Rydberg blockade on a 14-site patch of the triangular lattice, at detuning Δ = −1

14 atoms sit on a triangular grid of spacing 1 (dots are empty):
   .   .   1   2   3
 .   4   5   6   7
   8   9  10  11   .
12  13  14   .   .
A radius of 1.9 blockades 44 pairs. No such pair may be doubly excited. In units of half the Rabi frequency, H = −Σ σˣᵢ − Δk on the allowed configurations, where k counts excited atoms and Δ = −1. Bound the lowest energy E₀.

Bounds, including those on Hψ/ψ, ⟨k⟩ and the cliques' levels, are rounded outwards (lower ones down, upper ones up). Widths come from the printed bounds.

Keeping the blockade only inside the cliques {1,4}, {2,3,6,7}, {5,10,11,14}, {8,9,12,13} enlarges the space, which can only lower the energy. Each clique is then a superatom whose drive grows as √size, with lowest level −(−1 + √(1 + 4×4))/2 > −1.562 and −(−1 + √(1 + 4×2))/2 = −1, so E₀ ≥ −3×1.562 − 1 = −5.686.

Off-diagonal elements are ≤ 0, so E₀ ≥ min Hψ/ψ for any ψ > 0 (Barta). The N(k) configurations with k excitations leave at most F(k) atoms free to be excited. Take ψ = 0.42ᵏ. Then Hψ/ψ (last column) is lowest for an excited set that leaves the most free:
k | N | such a set | its free atoms | F | −k/0.42 + k − 0.42F ≥
0 | 1 | {} | {1…14} | 14 | −5.88
1 | 14 | {3} | {1,4,5,8…14} | 10 | −5.59
2 | 47 | {1,3} | {8,9,11,12,13,14} | 6 | −5.29
3 | 38 | {1,3,11} | {8,9,12,13} | 4 | −5.83
4 | 10 | {1,3,8,11} | {} | 0 | −5.53
So this ψ gives E₀ ≥ −5.88. From above, ψ = 0.35ᵏ weights the rows by N×0.1225ᵏ ≈ 1, 1.72, 0.705, 0.0699, 0.00225. The unrounded weights give ⟨k⟩ ≥ 0.957, so E₀ ≤ −(−1 + 2/0.35)⟨k⟩ ≤ −4.51.

Now let ψ be any function of k. Barta gives E₀ ≥ −5.57 if every ratio r(k) = ψ(k+1)/ψ(k) has F(k)r(k) ≤ 5.57 + k − k/r(k−1). Rounding each down:
  r(0) = 5.57/14 → 0.397
  r(1) = (5.57 + 1 − 1/0.397)/10 → 0.405
  r(2) = (5.57 + 2 − 2/0.405)/6 → 0.438
  r(3) = (5.57 + 3 − 3/0.438)/4 → 0.43
and finally 5.57 + 4 − 4/0.43 ≈ 0.27 ≥ 0. This is a tridiagonal eigenproblem with squared off-diagonals (k+1)F(k) = 14, 20, 18, 16. Rayleigh's upper bound replaces F(k) by its mean (k+1)N(k+1)/N(k), giving 14, 2²×47/14 ≈ 13.4, 3²×38/47 ≈ 7.28, 4²×10/38 ≈ 4.21.

Or each excited atom brings its own factor:
atoms | neighbours | factor | true occupation ≈
3, 12 | 3: {2,6,7} | 0.44 | 0.15
1, 4, 11, 14 | 1: {2,4,5,6,7,10} | 0.44 | 0.09
2, 7, 8, 13 | 2: {1,3,5,6,7,11} | 0.37 | 0.06
6, 9 | 6: {1,2,3,5,7,9,10,11} | 0.37 | 0.04
5, 10 | 5: {1,2,4,6,8,9,10,11,14} | 0.33 | 0.04
Of the 110 configurations, none is worse than the first of these three:
  {1,3,9,11} excited, none free: 4 − 3/0.44 − 1/0.37 ≥ −5.521
  {1,3,8,11} excited, none free: 4 − 3/0.44 − 1/0.37 ≥ −5.521
  none excited, all free: −6×0.44 − 6×0.37 − 2×0.33 ≥ −5.520
So E₀ ≥ −5.521, against −5.88 with one factor.

Barta's and Rayleigh's bounds, each optimized separately, with parameters counted after symmetry and widths relative to the 4.614 that driving provably gains:
  ψ(k), from the two tridiagonal eigenvalues (4 parameters): [−5.5606, −4.5317], 22%
  a factor per excited atom (5 parameters): [−5.5090, −4.5981], 20%
  × a function of k (8 parameters): [−4.9268, −4.6048], 7.0%
  × a factor per free atom (12 parameters): [−4.6599, −4.6135], 1.0%
  × pair factors at distance 2 in the blockade graph (21 parameters): [−4.6244, −4.6139], 0.23%
  eigenvector (all 110 configurations): [−4.6141, −4.6140]

Elsewhere ψ(k) gives [−2.91, −2.63] at Δ = −4, [−7.28, −5.67] at Δ = 0, [−12.46, −9.97] at Δ = 2 and [−80.79, −80.21] at Δ = 20. For large Δ the ends approach −4Δ − 16/Δ and −4Δ − 4.21/Δ.